Local energies for the spin-1/2 XXZ model on a strip of three triangles

The bonds ⟨ij⟩ are 1–2, 1–3, 2–3, 2–4, 3–4, 3–5, 4–5. H = Σ J [Δ SᵢᶻSⱼᶻ − SᵢˣSⱼˣ − SᵢʸSⱼʸ], in the sector whose total Sᶻ is N below its maximum. Enclose the lowest eigenvalue E₀ for
  (a) N = 2; J = 4; Δ = 3
  (b) N = 2; J = 4 on 2–3, 3–4 and 8 elsewhere; Δ = 1
  (c) N = 2; J = 4 on 2–4 and 16 elsewhere; Δ = 2

Bounds are rounded outwards (lower ones down, upper ones up). Percentages come from the rounded numbers as printed.

(a) No off-diagonal element is positive, so by Perron–Frobenius some ground state is nonnegative and has every symmetry. Up to the site permutation (1 5)(2 4), the amplitudes (with their weights) are ψ₁ on ↓↓↑↑↑ (2), ψ₂ on ↓↑↓↑↑ (2), ψ₃ on ↓↑↑↓↑ (2), ψ₄ on ↓↑↑↑↓ (1), ψ₅ on ↑↓↓↑↑ (2), ψ₆ on ↑↓↑↓↑ (1). The weight w counts the configurations that share an amplitude. H is symmetric for the squared norm Σ wψ², and ⟨H⟩ = Σ wψ(Hψ)/Σ wψ². On the amplitudes, H acts as
  (Hψ)₁ = 3ψ₁ − 2ψ₂ − 2ψ₃ − 2ψ₅
  (Hψ)₂ = −2ψ₁ − 3ψ₂ − 2ψ₃ − 2ψ₄ − 2ψ₅
  (Hψ)₃ = −2ψ₁ − 2ψ₂ − 9ψ₃ − 2ψ₄ − 2ψ₅ − 2ψ₆
  (Hψ)₄ = −4ψ₂ − 4ψ₃ − 3ψ₄
  (Hψ)₅ = −2ψ₁ − 2ψ₂ − 2ψ₃ − 11ψ₅ − 2ψ₆
  (Hψ)₆ = −4ψ₃ − 4ψ₅ − 3ψ₆
The row sums are −3, −11, −19, −11, −19, −11, so E₀ ≥ −19 (Gershgorin).

For any positive ψ, the lowest level is a weighted average of the entry-by-entry ratios Hψ/ψ, as the overlap of ψ with that nonnegative ground state shows. So the least ratio is a lower bound (Barta), while ⟨H⟩ is an upper bound. ψ = (2, 2, 4, 2, 5, 3) gives Hψ = (−16, −32, −64, −30, −77, −45), with ratios −8, −16, −16, −15, −15.4, −15. The least gives E₀ ≥ −16, and ⟨H⟩ = (−64 − 128 − 512 − 60 − 770 − 135)/(8 + 8 + 32 + 4 + 50 + 9) = −1669/111 ≤ −15.0360.

ψ = (5, 8, 16, 8, 18, 11) gives Hψ = (−69, −118, −244, −120, −278, −169), with ratios of about −13.8, −14.75, −15.25, −15, −15.44, −15.36. The least gives E₀ ≥ −139/9 ≥ −15.4445, and ⟨H⟩ = (−690 − 1888 − 7808 − 960 − 10008 − 1859)/(50 + 128 + 512 + 64 + 648 + 121) ≤ −15.2416.

ψ = (9, 15, 31, 15, 36, 22) gives Hψ = (−137, −227, −473, −229, −550, −334), with ratios of about −15.22, −15.13, −15.26, −15.27, −15.28, −15.18. The least gives E₀ ≥ −275/18 ≥ −15.2778, and ⟨H⟩ = (−2466 − 6810 − 29326 − 3435 − 39600 − 7348)/(162 + 450 + 1922 + 225 + 2592 + 484) ≤ −15.2502.

Hence −15.2778 ≤ E₀ ≤ −15.2502, a gap of 0.44% of the trial energy's depth below the best unsymmetrized configuration (at −9). Numerically (uncertified) E₀ ≈ −15.2504, so the lower bound has over 99% of the slack.

(b) Now
  (Hψ)₁ = 2ψ₁ − 2ψ₂ − 4ψ₃ − 4ψ₅
  (Hψ)₂ = −2ψ₁ − 2ψ₃ − 4ψ₄ − 4ψ₅
  (Hψ)₃ = −4ψ₁ − 2ψ₂ − 6ψ₃ − 4ψ₄ − 4ψ₅ − 4ψ₆
  (Hψ)₄ = −8ψ₂ − 8ψ₃ − 4ψ₄
  (Hψ)₅ = −4ψ₁ − 4ψ₂ − 4ψ₃ − 10ψ₅ − 2ψ₆
  (Hψ)₆ = −8ψ₃ − 4ψ₅
The row sums are −8, −12, −24, −20, −24, −12, so E₀ ≥ −24.

ψ = (2, 2, 4, 3, 4, 3) gives Hψ = (−32, −40, −76, −60, −78, −48), with ratios −16, −20, −19, −20, −19.5, −16. The least gives E₀ ≥ −20, and ⟨H⟩ = (−128 − 160 − 608 − 180 − 624 − 144)/(8 + 8 + 32 + 9 + 32 + 9) = −922/49 ≤ −18.8163.

ψ = (8, 10, 18, 15, 19, 12) gives Hψ = (−152, −188, −344, −284, −358, −220), with ratios of about −19, −18.8, −19.11, −18.93, −18.84, −18.33. The least gives E₀ ≥ −172/9 ≥ −19.1112, and ⟨H⟩ = (−2432 − 3760 − 12384 − 4260 − 13604 − 2640)/(128 + 200 + 648 + 225 + 722 + 144) ≤ −18.9066.

ψ = (35, 43, 78, 65, 81, 50) gives Hψ = (−652, −810, −1478, −1228, −1534, −948), with ratios of about −18.63, −18.84, −18.95, −18.89, −18.94, −18.96. The least gives E₀ ≥ −18.96, and ⟨H⟩ = (−45640 − 69660 − 230568 − 79820 − 248508 − 47400)/(2450 + 3698 + 12168 + 4225 + 13122 + 2500) ≤ −18.9082.

Hence −18.96 ≤ E₀ ≤ −18.9082, a gap of 0.40% of the trial energy's depth below the best unsymmetrized configuration (at −6). Numerically E₀ ≈ −18.9086, so the lower bound has over 99% of the slack.

(c) Now
  (Hψ)₁ = 14ψ₁ − 8ψ₂ − 2ψ₃ − 8ψ₅
  (Hψ)₂ = −8ψ₁ − 14ψ₂ − 8ψ₃ − 8ψ₄ − 8ψ₅
  (Hψ)₃ = −2ψ₁ − 8ψ₂ − 18ψ₃ − 8ψ₄ − 8ψ₅ − 8ψ₆
  (Hψ)₄ = −16ψ₂ − 16ψ₃ − 14ψ₄
  (Hψ)₅ = −8ψ₁ − 8ψ₂ − 8ψ₃ − 20ψ₅ − 8ψ₆
  (Hψ)₆ = −16ψ₃ − 16ψ₅ − 14ψ₆
The row sums are −4, −46, −52, −46, −52, −46, so E₀ ≥ −52.

ψ = (2, 4, 5, 5, 5, 5) gives Hψ = (−54, −192, −246, −214, −228, −230), with ratios −27, −48, −49.2, −42.8, −45.6, −46. The least gives E₀ ≥ −246/5 = −49.2, and ⟨H⟩ = (−216 − 1536 − 2460 − 1070 − 2280 − 1150)/(8 + 32 + 50 + 25 + 50 + 25) = −4356/95 ≤ −45.8526.

ψ = (5, 15, 20, 18, 18, 19) gives Hψ = (−234, −698, −930, −812, −832, −874), with ratios of about −46.8, −46.53, −46.5, −45.11, −46.22, −46. The least gives E₀ ≥ −234/5 = −46.8, and ⟨H⟩ = (−2340 − 20940 − 37200 − 14616 − 29952 − 16606)/(50 + 450 + 800 + 324 + 648 + 361) ≤ −46.2035.

ψ = (18, 53, 70, 61, 63, 66) gives Hψ = (−816, −2438, −3240, −2822, −2916, −3052), with ratios of about −45.33, −46, −46.29, −46.26, −46.29, −46.24. The least gives E₀ ≥ −324/7 ≥ −46.2858, and ⟨H⟩ = (−29376 − 258428 − 453600 − 172142 − 367416 − 201432)/(648 + 5618 + 9800 + 3721 + 7938 + 4356) ≤ −46.2078.

Hence −46.2858 ≤ E₀ ≤ −46.2078, a gap of 0.28% of the trial energy's depth below the best unsymmetrized configuration (at −18). Numerically E₀ ≈ −46.2085, so the lower bound has over 99% of the slack.